Replacing the long-range repulsion in a C₁₂H₁₂ hydrocarbon with one square by a short-range lower bound

The molecule is C₁₂H₁₂, with the SMILES C=CC=CC(=C)C=C1C=CC1=C. Its 12 carbons, numbered in that order, have one π orbital each, and the 12 bonds are 1–2–3–4–5–6, 7–8–9–10–11–12, 5–7 and 8–11. The Hamiltonian is H = −Σ tᵢⱼhᵢⱼ + U Σ nᵢ↑nᵢ↓ + Σ Vᵢⱼ(nᵢ − 1)(nⱼ − 1), where hᵢⱼ = Σσ (c†ᵢσ cⱼσ + h.c.) hops along a bond. The hopping tᵢⱼ is 2.2 eV on 2–3, 4–5, 5–7, 8–9, 8–11 and 10–11, and 2.6 eV on the other bonds, with U = 11.13 eV. The geometry is idealized as flat, with bonds of 1.4 Å, regular rings, radial bonds from the rings and 120° angles in the chains; 1–2–3–4, 2–3–4–5, 3–4–5–7, 4–5–7–8 and 5–7–8–11 are trans. The last sum has each pair of atoms once. At r Å apart, Vᵢⱼ is the Mataga–Nishimoto form U/(1 + Ur/14.4) rounded to 0.01 eV, which at the shortest distances gives 5.35 eV at 1.40 Å, 4.40 eV at 1.98 Å and 3.87 eV at 2.425 Å.

E₀ is the lowest energy of this finite Pariser–Parr–Pople model with 12 π electrons. How much of the repulsion can a short-range model keep, while staying below it as an operator?

Bounds are rounded outwards (lower ones down, upper ones up), and the uniform repulsion W is rounded down. Errors come from the printed numbers.

Up to one-body terms the repulsion is ½Σᵢⱼ Vᵢⱼnᵢnⱼ, with Vᵢᵢ = U. Some of its rows are:
atom 1: 11.13, 5.35, 3.87, 2.88, 2.34, 2.27, 1.95, 1.68, 1.59, 1.39, 1.45, 1.34
atom 2: 5.35, 11.13, 5.35, 3.87, 2.88, 2.62, 2.34, 1.95, 1.79, 1.56, 1.65, 1.52
atom 3: 3.87, 5.35, 11.13, 5.35, 3.87, 3.52, 2.88, 2.34, 2.16, 1.82, 1.92, 1.72
atom 4: 2.88, 3.87, 5.35, 11.13, 5.35, 3.87, 3.87, 2.88, 2.49, 2.09, 2.29, 2.04
atom 5: 2.34, 2.88, 3.87, 5.35, 11.13, 5.35, 5.35, 3.87, 3.28, 2.59, 2.83, 2.38
atom 6: 2.27, 2.62, 3.52, 3.87, 5.35, 11.13, 3.87, 3.52, 3.53, 2.64, 2.64, 2.16

Put xᵢ = nᵢ − 1, so that Σxᵢ = 0; all eigenvalues below are on such neutral vectors. If V − W is positive semidefinite on them, dropping ½x·(V − W)x can only lower the energy. This is Onsager's argument, and it leaves the repulsion W and a one-body potential. The simpler model's ground state, tried in the full H, also gives an upper bound. A uniform on-site W can be as large as V's least eigenvalue, 4.552 eV, whose charge pattern is (0.01, −0.02, 0.06, −0.11, 0.29, −0.10, −0.36, 0.56, −0.31, 0.29, −0.49, 0.18). With W = 4.55 eV, the dropped term's mean in H's numerical ground state is spread over V's eigenvectors as follows.

eigenvalue v | ⟨x²⟩ along it | ½(v − 4.55)⟨x²⟩
4.552 | 0.5400 | 0.001
4.782 | 0.5191 | 0.060
5.130 | 0.4687 | 0.136
5.550 | 0.4454 | 0.223
5.722 | 0.4538 | 0.266
6.208 | 0.4246 | 0.352
7.466 | 0.1956 | 0.285
7.924 | 0.1464 | 0.247
8.827 | 0.1572 | 0.336
12.200 | 0.0836 | 0.320
18.886 | 0.0252 | 0.181

A small semidefinite program then chooses, for each of three ranges, a W that is positive semidefinite on neutral vectors and makes that mean nearly least, and V − W ⪰ 0 is checked exactly after rounding. The longest-ranged W is not shown. The table has each entry where some W isn't 0.

atom or pair | V | W on-site | W up to one bond
1 | 11.13 | 6.71 | 7.29
2 | 11.13 | 4.25 | 5.93
3 | 11.13 | 4.60 | 5.56
4 | 11.13 | 5.42 | 5.61
5 | 11.13 | 3.47 | 6.53
6 | 11.13 | 6.24 | 6.71
7 | 11.13 | 5.28 | 5.75
8 | 11.13 | 4.26 | 5.62
9 | 11.13 | 4.58 | 6.26
10 | 11.13 | 5.76 | 6.12
11 | 11.13 | 3.22 | 5.52
12 | 11.13 | 7.18 | 7.73
1–2 | 5.35 | 0 | 0.98
2–3 | 5.35 | 0 | 0.46
3–4 | 5.35 | 0 | 0.34
4–5 | 5.35 | 0 | 0.95
5–6 | 5.35 | 0 | 1.09
5–7 | 5.35 | 0 | 0.95
7–8 | 5.35 | 0 | 0.52
8–9 | 5.35 | 0 | 0.73
8–11 | 5.35 | 0 | 0.43
9–10 | 5.35 | 0 | 0.90
10–11 | 5.35 | 0 | 0.26
11–12 | 5.35 | 0 | 1.08

Each interacting model's energy is certified by Barta's inequality in Lieb's cone of spin-reflection-positive states, in about 10 s. The best determinant found, which breaks spin symmetry with |n↑ − n↓| up to 0.68, gives −19.095 eV, which is 3.058 eV above the last row's upper bound. Errors are measured from that bound, as shares of this correlation energy.

W | largest eigenvalue of V − W | dropped term's mean in H's state | Σ⟨nᵢ↑nᵢ↓⟩ in the simpler model | E₀ ≥ | E₀ ≤ | lower bound's error
none (Hartree) | 18.89 | 10.277 | 3.00 | −36.263 | −18.020 | 461%
uniform on-site | 14.34 | 2.407 | 2.03 | −24.859 | −21.799 | 88%
on-site | 13.99 | 1.636 | 1.91 | −23.979 | −21.925 | 60%
up to one bond | 11.58 | 0.841 | 1.83 | −23.051 | −22.089 | 29%
up to two bonds | 6.42 | 0.306 | 1.77 | −22.470 | −22.142 | 10%
all of V | 0.00 | 0.000 | 1.73 | −22.154 | −22.153 | –

Cutting V off in the fluctuations x, while keeping the one-body potential, isn't safe. Taking U alone or U and the bonds' Vᵢⱼ as W leaves least eigenvalues of −6.58 and −8.21 eV in V − W, and gives energies of about −15.268 and −22.574 eV, the first of which is above E₀.